Moment hierarchy for the spin-1/2 XY model on the triangular kagome lattice, J = (1, 1)

Spins 1/2 with Pauli matrices X, Y, Z sit on the infinite triangular kagome lattice (a kagome lattice with a small triangle set into each triangle). Its 2D cell has nine sites (A1 to A3, B1 to B6), and B5(0,−1) is B5 shifted by (0,−1) cells. Each cell's 18 bonds form two symmetry classes:
class 1, J₁ = 1: A1–B1, A1–B3, A1–B5(0,−1), A1–B6(0,−1), A2–B1, A2–B2, A2–B4, A2–B5, A3–B2, A3–B3, A3–B4(−1,0), A3–B6(−1,0) (making a connected net)
class 2, J₂ = 1: B1–B2, B1–B3, B2–B3, B4–B5, B4–B6, B5–B6 (making triangles)
H = Σ J (XᵢXⱼ + YᵢYⱼ) counts each bond once. Bound the ground-state energy per site, e.

Bounds and proved ranges are rounded outwards (lower ends down, upper ends up). Gaps and percentages come from the printed numbers.

Let t₁, t₂ be the means of ⟨XX + YY⟩ over each class. Then e = (4/3)t₁ + (2/3)t₂. Averaged over spin rotations about z, a bond has ⟨XX⟩ = ⟨YY⟩ = t/2. Squares give a first bound. Products are symmetrized, so that anticommuting strings cancel, and a string outside H is bounded by ±1.
Call A1 site 0 and B1, B3, B5(0,−1), B6(0,−1) sites 1 to 4, with T₁ = X₀X₁+X₀X₂+X₀X₃+X₀X₄+Y₀Y₁+Y₀Y₂+Y₀Y₃+Y₀Y₄. For V = 5.3 + T₁,
  0 ≤ V² = 28.09 + 10.6 T₁ + T₁².
On average T₁ = 4t₁ and T₁² ≤ 32 + 4t₂, so 42.4 t₁ + 4t₂ ≥ −60.09.
Call B1 site 0 and A1, A2, B2, B3 sites 1 to 4, with T₁ = X₀X₁+X₀X₂+Y₀Y₁+Y₀Y₂ and T₂ = X₀X₃+X₀X₄+Y₀Y₃+Y₀Y₄. For V = 3.8 + 0.7 T₁ + T₂,
  0 ≤ V² = 14.44 + 5.32 T₁ + 7.6 T₂ + 0.49 T₁² + 1.4 T₁T₂ + T₂².
On average T₁ = 2t₁, T₂ = 2t₂, T₁² ≤ 12, T₁T₂ ≤ 4 + 2t₁ and T₂² ≤ 8 + 2t₂, so 13.44 t₁ + 17.2 t₂ ≥ −33.92.
Multiplying by 0.02069 and 0.03395 and adding gives e ≥ −2.39485 + R, with the remainder R = −0.00022 t₁ − 0.00004 t₂ (rounded away from zero). Since t₁ ≤ 2 and t₂ ≤ 2, R ≥ −0.00052. So e ≥ −2.3954.

Any state bounds e from above. These repeat a unit along the given cell vectors, perhaps with commuting or disjoint gates on top, so that interval arithmetic can evaluate them on the infinite lattice.
optimized unit | repeated by | e ≤
27 unentangled spins | (1,0) (1,−3) | −0.9638
27 spins with 54 commuting gates exp(−iθSᶻSᶻ), one a bond, in local axes | (1,0) (1,−3) | −1.0884
one 15-site and one 12-site cluster | (1,0) (1,−3) | −1.1663
one 10-site and one 8-site cluster joined by three 4-site gates | (1,0) (1,−2) | −1.1868

The matrix ⟨P†Q⟩ over any list of operators is positive semidefinite in every state. A ground state averaged over symmetries keeps its energy, so entries can be equated under translations and 12 point operations, and many vanish or coincide by spin symmetries and time reversal. Optimizing over the remaining entries, or moments, is a semidefinite program, whose dual certificate is verified in interval arithmetic. Lists are centred on A1 and B1, with 1 included, and reach is the sum of an operator's sites' distances from the centre, in bonds. For example, with A1, B1, B3, B5(0,−1) as sites 0 to 3, the matrix's real part includes
P \ Q | X₀ | X₁ | X₂ | iZ₀Y₂ | iZ₀Y₃
X₀ | 1 | (1/2)t₁ | (1/2)t₁ | (1/2)t₁ | (1/2)t₁
X₁ | (1/2)t₁ | 1 | (1/2)t₂ | 0 | 0
X₂ | (1/2)t₁ | (1/2)t₂ | 1 | −⟨Z₀Z₂⟩ | 0
iZ₀Y₂ | (1/2)t₁ | 0 | −⟨Z₀Z₂⟩ | 1 | ⟨Y₂Y₃⟩
iZ₀Y₃ | (1/2)t₁ | 0 | 0 | ⟨Y₂Y₃⟩ | 1

rung | operators added (how many at each centre) | moments | e ≥ | relative gap to −1.1868 | uncertified t₁, t₂ | seconds
1 | X, Y, Z to reach 1 (15+15); H's own bond strings to reach 1 (8+8) | 12 | −1.5616 | 32% | −0.78, −0.78 | <0.1
2 | X, Y, Z to reach 4 (93+87); H's own bond strings to reach 5 (52+50) | 240 | −1.3334 | 12% | −0.76, −0.48 | 0.1
3 | other Pauli strings on bonds to reach 3 (98+91) | 448 | −1.3334 | 12% | −0.73, −0.54 | 0.2
4 | products of spins two steps apart to reach 2 (90+72) | 771 | −1.3092 | 10% | −0.69, −0.58 | 0.8
5 | three-spin products to reach 2 (162+162) | 1348 | −1.2799 | 7.8% | −0.65, −0.61 | 2
6 | H's own bond strings to reach 8 (108+96); other Pauli strings on bonds to reach 6 (210+210); products of spins two steps apart to reach 5 (288+252); three-spin products to reach 4 (540+567) | 6739 | −1.2578 | 6.0% | −0.64, −0.61 | 94
Three-spin products live on connected triples.

Starting from rung 5's −1.2799, each group of operators is either dropped or extended by one shell, and the extensions' gains were used to choose rung 6:
operators | e ≥ if dropped | next reach (how many) | moments | e ≥ if extended
X, Y, Z | −1.2874 | 5 (141+135) | 1991 | −1.2793
H's own bond strings | −1.2805 | 6 (60+60) | 1433 | −1.2796
other Pauli strings on bonds | −1.2947 | 4 (126+105) | 1474 | −1.2793
products of spins two steps apart | −1.2883 | 3 (126+126) | 1631 | −1.2762
three-spin products | −1.3092 | 3 (378+378) | 1796 | −1.2704
Dropping three-spin products costs most, 0.0293 or 31% of that rung's gap. Of the extensions that were run, that of three-spin products gains most, 0.0095 or 10% of that rung's gap.

Rung 6 raises the −2.3954 worked out above to −1.2578, with a separate certificate that isn't printed. So −1.2578 ≤ e ≤ −1.1868, which is 0.2230 to 0.2940 below the unentangled state's −0.9638. Diagonalizing 9 sites with periods (1,0) (0,1) gives an uncertified −1.2134. Minimizing and maximizing a mean under rung 5 and e ≤ −1.1868 bounds it too.
symmetry-averaged mean | rung 6, uncertified | best trial state | proved range
t₁ | −0.638 | −0.568 | −0.875 to −0.556
t₂ | −0.610 | −0.644 | −0.667 to −0.030
XX on A1–B2 (2 steps) | 0.237 | not run | −0.154 to 0.525
XX on A1–A2 (2 steps) | −0.074 | not run | −0.303 to 0.423
XX on A1–B4 (3 steps) | 0.039 | not run | −0.584 to 0.628
XX on A1–B5 (3 steps) | 0.039 | not run | −0.585 to 0.632
XX on A1–B6 (4 steps) | −0.009 | not run | not run

At other values of J₂, rung 5 and a state with commuting gates, its repeating unit and angles chosen afresh for each row, give these bounds, beside the rung's uncertified means:
J₂ | e ≥ | e ≤ | relative gap | t₁ | t₂ | XX on A1–B2
0.25 | −1.3864 | −1.3385 | 3.6% | −1.15 | 0.90 | −0.40
0.5 | −1.2464 | −1.1880 | 4.9% | −1.13 | 0.77 | −0.35
0.75 | −1.1975 | −1.0604 | 13% | −0.76 | −0.38 | 0.14
1.25 | −1.3863 | −1.1963 | 16% | −0.63 | −0.65 | 0.26
1.5 | −1.4954 | −1.2941 | 16% | −0.63 | −0.66 | 0.26
2 | −1.7153 | −1.4942 | 15% | −0.62 | −0.66 | 0.26